Ising model on the breathing pyrochlore lattice, with J₁, J₂, J₃, W and h

The infinite breathing pyrochlore lattice has sites (0,0,0), (2,2,0), (2,0,2), (0,2,2), repeated with periods (5,5,0), (5,0,5) and (0,5,5), with metric R² = x² + y² + z². Each site has a spin σ = ±1, and H = Σ J σᵢσⱼ + Σ W σᵢσⱼσₖ − Σ h σᵢ, counting each pair once, with couplings labelled by symmetry class. W acts on every image of the equilateral triangle (0,0,0), (2,2,0), (2,0,2) (1 per site).

class | R² | example | pairs per site
1 | 8 | (0,0,0) to (2,2,0) | 3/2
2 | 18 | (−3,−3,0) to (0,0,0) | 3/2
3 | 38 | (0,0,0) to (5,−3,2) | 6

Bound the ground-state energy per site, E₀, for (J₁, J₂, J₃, W, h) = (5, −2, 1, 1, 25), (12, −3, −2, −3, 1) and (10, −1, 8, 4, 21).

With spatial averages M = ⟨σ⟩, C = ⟨σᵢσⱼ⟩ and T = ⟨σᵢσⱼσₖ⟩, the energy per site is E = (3/2)J₁C₁ + (3/2)J₂C₂ + 6J₃C₃ + WT − hM. An inequality that holds in every state of a small cluster can be averaged over all the cluster's symmetry images. That makes it a linear constraint on these moments in any configuration, periodic or not. Below, a, b, c, … are the values on a cluster's sites, in order, and brackets give the classes of their pairs. Each step adds a constraint that the last optimum violates, and minimizes E again. The steps were picked from a wider search, with the final certificate known.

For (5, −2, 1, 1, 25), E = −25M + (15/2)C₁ − 3C₂ + 6C₃ + T. Term by term, E ≥ −85/2 at the moments (M, C₁, C₂, C₃, T) = (1, −1, 1, −1, −1).
On the pair a (0,0,0), b (2,2,0) [in class 1], L₁ = ⟨(1−a)(1−b)⟩ = 1 − 2M + C₁ ≥ 0. It was −2 at the last optimum; now linear programming gives E ≥ −55/2 at (1, 1, 1, −1, −1).
On (0,0,0), (5,−3,2) [in class 3], L₂ = ⟨(1−a)(1−b)⟩ = 1 − 2M + C₃ ≥ 0. It was −2; now E ≥ −35/2 at (0, −1, 1, −1, −1).
On the equilateral triangle a (0,0,0), b (2,2,0), c (2,0,2) [all pairs in class 1], ⟨(a+b+c)²⟩ = 3 + 6C₁ ≥ 1, as the sum is odd, so L₃ = 1 + 3C₁ ≥ 0. It was −2; now E ≥ −101/6 at (1/3, −1/3, 1, −1/3, −1).
On the regular tetrahedron a (0,0,0), b (2,2,0), c (2,0,2), d (0,2,2) [all pairs in class 1], ⟨(a+b+c+d−1)²⟩ = 5 − 8M + 12C₁ ≥ 1, so L₄ = 1 − 2M + 3C₁ ≥ 0. It was −2/3; now E ≥ −33/2 at (1/2, 0, 1, 0, −1).
On (0,0,0), (2,2,0), (2,0,2), add these lines, whose means follow the arrows:
  −(a + b + c) → −3M
  −(ab + ac + bc) → −3C₁
  3abc → 3T
Over 2³ states the least sum is −3, so L₅ = 1 − M − C₁ + T ≥ 0. It was −1/2; now E ≥ −16 at (1/2, 0, 1, 0, −1/2).
The certificate is E + 16 = (19/4)L₁ + 6L₂ + (5/4)L₄ + L₅ + 3(1 − C₂), in which no term is negative. From above, a search of periodic cells suggests σ = −1 only at (0,−3,−3), (−3,0,−3), (−3,−3,0), (0,0,0), with periods (10,0,0), (0,10,0), (0,0,10) (16-site cell). Per cell 12 of 24, 0 of 24 and 48 of 96 pairs are antiparallel, which matches the optimum, so E₀ = −16.
Relative to the ordering energy (a uniformly random configuration’s energy minus this one’s), 16, the gap went 166%, 72%, 9.4%, 5.2%, 3.1%, 0, and dropping one constraint reopens it to 20% (L₁), 59% (L₂), 5.2% (L₄) or 3.1% (L₅). For general couplings the multipliers are (3h − 3J₁ − 36J₃ − 5W)/4 on L₁, 6J₃ on L₂, (3J₁ + 12J₃ + 3W − h)/4 on L₄, W on L₅ and −3J₂/2 on (1 − C₂). Varying h alone, the proof holds for 56/3 ≤ h ≤ 30. Above 30 the structure is beaten by σ = +1 everywhere, with moments (1, 1, 1, 1, 1).

For (12, −3, −2, −3, 1), E = −M + 18C₁ − (9/2)C₂ − 12C₃ − 3T. With L₁ to L₅, E ≥ −51/2 at (0, −1/3, 1, 1, 1).
On (0,0,0), (2,2,0), (5,−3,2) [ab in class 1; ac, bc in 3], (a+b−c)² ≥ 1 gives L₆ = 1 + C₁ − 2C₃ ≥ 0. It was −4/3; now E ≥ −35/2 at (0, −1/3, 1, 1/3, 1).
On (−3,−3,0), (0,0,0), (2,0,2) [bc in 1; ab in 2; ac in 3], (b+c−a)² ≥ 1 gives L₇ = 1 + C₁ − C₂ − C₃ ≥ 0. It was −2/3; now E ≥ −29/2 at (0, −1/3, 1/3, 1/3, 1).
On the regular tetrahedron a (0,0,0), b (2,2,0), c (2,0,2), d (0,2,2), add:
  −(a + b + c + d) → −4M
  2(ab + ac + ad + bc + bd + cd) → 12C₁
  −3(abc + abd + acd + bcd) → −12T
Over 2⁴ states the least sum is −4, so L₈ = 1 − M + 3C₁ − 3T ≥ 0. It was −3; now E ≥ −23/2 at (0, −1/3, 1/3, 1/3, 0).
On a (−3,0,−3), b (−3,−3,0), c (0,0,0), d (2,2,0), e (2,0,2), f (0,2,2), add:
  −(c + d + e + f) → −4M
  2(cd + ce + cf + de + df + ef) → 12C₁
  −(ac + bc) − 2ab → −4C₂
  −(af + bf) − 2(ad + be) → −6C₃
  −(cde + cdf + cef + def) → −4T
Over 2⁶ states the least sum is −6, so L₉ = 3 − 2M + 6C₁ − 2C₂ − 3C₃ − 2T ≥ 0. It was −2/3, but (−1/2, −1/3, 1/3, 1/3, 1/6) still reaches −23/2.
On (0,0,0), (2,2,0), (2,0,2) [all pairs in class 1; abc in T], L₁₀ = ⟨(1+a)(1+b)(1+c)⟩ = 1 + 3M + 3C₁ + T ≥ 0. It was −4/3; now E ≥ −143/14 at (−2/7, −1/7, 3/7, 3/7, 2/7).
On a (2,−3,−5), b (0,−3,−3), c (7,−3,0), d (0,0,0), e (2,2,0), f (5,−3,2), g (2,0,2) [ab, cf, de, dg, eg in 1; bd, fg in 2; ad, be, bg, cg, df, ef in 3; ac, ae, bf, ce in a further class 4, with R² = 50; af, ag, bc, cd in a further class 5, with R² = 58], ⟨(a+b+c−d−e+f−g)²⟩ = 7 + 10C₁ − 4C₂ − 12C₃ ≥ 1, so L₁₁ = 3 + 5C₁ − 2C₂ − 6C₃ ≥ 0. It was −8/7; now E ≥ −53/6 at (0, −1/3, 1/3, 1/9, 0).
The certificate is E + 53/6 = (13/24)L₄ + (85/96)L₈ + (1/2)L₉ + (21/32)L₁₀ + (7/4)L₁₁. Take σ = −1 only at (0,−3,−3), (−3,0,−3), (−3,−3,0), (0,0,0), (−8,2,0), (0,−8,2), (−8,0,2), (0,2,2), (−3,5,2), (−3,2,5), (0,5,5), (0,0,10), with periods (10,5,−5), (10,−5,5), (5,10,5) (24-site cell). Per cell 24 of 36, 12 of 36 and 64 of 144 pairs are antiparallel, which matches the optimum, so E₀ = −53/6.
Relative to the ordering energy, 53/6, the gap went 189%, 98%, 64%, 30%, 30%, 16%, 0, and dropping one constraint reopens it to 12% (L₈), 1.9% (L₉), 1.9% (L₁₀) or 16% (L₁₁). Dropping just L₄ costs nothing. The simpler choice of σ = −1 only where 2x + y ≡ 0, 1, 2, 9 mod 10 (8-site cell) has moments (0, −1/3, −1/3, 1/3, 0), so the certificate's nonzero term is L₉ = 2/3, and it lies (1/2)·(2/3) = 1/3 above the lower bound.

For (10, −1, 8, 4, 21), E = −21M + 15C₁ − (3/2)C₂ + 48C₃ + 4T. With L₁ to L₁₁, E ≥ −109/2 at (0, −1/3, 1, −1, 0).
On (−5,2,−3), (0,0,0), (−3,5,2) [all pairs in class 3], (a+b+c)² ≥ 1 gives L₁₂ = 1 + 3C₃ ≥ 0. It was −2; now E ≥ −527/18 at (1/3, −1/9, 1, −1/3, −7/9).
On the sites of L₈, add:
  a + b + c + d → 4M
  2(ab + ac + ad + bc + bd + cd) → 12C₁
  3(abc + abd + acd + bcd) → 12T
Over 2⁴ states the least sum is −4, so L₁₃ = 1 + M + 3C₁ + 3T ≥ 0. It was −4/3; now E ≥ −55/2 at (1/3, −1/9, 1, −1/3, −1/3).
On the tetrahedron a (0,0,0), b (5,5,0), c (2,0,2), d (−3,2,5) [ac in 1; ad, bc, cd in 3; ab in a further class 4′, with R² = 50; bd in a further class 8, with R² = 98], ⟨(a+b+c+d−1)²⟩ = 5 − 8M + 2C₁ + 6C₃ + 2C₄′ + 2C₈ ≥ 1, so 2 − 4M + C₁ + 3C₃ + C₄′ + C₈ ≥ 0. On a (5,0,−5), b (0,−3,−3), c (−3,−3,0), d (2,2,0) [bc in 2; ab, ad, bd in 3; cd in 4′; ac in 8], ⟨(a+b−c+d−1)²⟩ = 5 − 4M − 2C₂ + 6C₃ − 2C₄′ − 2C₈ ≥ 1, so 2 − 2M − C₂ + 3C₃ − C₄′ − C₈ ≥ 0. Adding these two cancels C₄′ and C₈ and leaves L₁₄ = 4 − 6M + C₁ − C₂ + 6C₃ ≥ 0. It was −10/9; now E ≥ −155/6 at (1/3, −1/9, −1/9, −1/3, −1/3).
On a (−3,−3,0), b (0,0,0), c (2,2,0), d (2,0,2), e (0,2,2), f (−3,5,2), g (−5,0,5), add:
  −c − 2(a + b + d + e + g) − 4f → −15M
  bd + be + de → 3C₁
  2ef → 2C₂
  2(ad + ae + ag + bf + cf + eg + fg) → 14C₃
  bcd + bce + cde → 3T
Over 2⁷ states the least sum is −9, so L₁₅ = 9 − 15M + 3C₁ + 2C₂ + 14C₃ + 3T ≥ 0. It was −20/9; now E ≥ −101/4 at (1/4, −1/6, 1/3, −1/3, −1/4).
The certificate is E + 101/4 = (359/120)L₄ + (429/40)L₁₂ + (257/240)L₁₃ + (81/40)L₁₄ + (21/80)L₁₅. Take σ = −1 only at (0,2,−8), (−3,2,−5), (0,5,−5), (−3,−3,0), (0,0,0), (2,2,0), (5,5,0), (0,−3,7), (−3,0,7), (5,2,7), (2,5,7), (2,0,12), with periods (10,0,0), (0,10,0), (5,5,20) (32-site cell). Per cell 28 of 48, 16 of 48 and 128 of 192 pairs are antiparallel, which matches the optimum, so E₀ = −101/4.
Relative to the ordering energy, 101/4, the gap went 116%, 16%, 8.9%, 2.3%, 0, and dropping one constraint reopens it to 5.6% (L₄), 64% (L₁₂), 8.8% (L₁₃), 8.9% (L₁₄) or 2.3% (L₁₅). The simpler choice of σ = −1 only where 3x + z ≡ 0, 1, 6, 7, 13 mod 15 (12-site cell) has moments (1/6, −2/9, 2/9, −1/3, −1/6), so the certificate's nonzero terms are L₁₄ = 5/9 and L₁₅ = 10/9, and it lies (81/40)·(5/9) + (21/80)·(10/9) = 17/12 above the lower bound.

The searches whose results were kept took 2 s.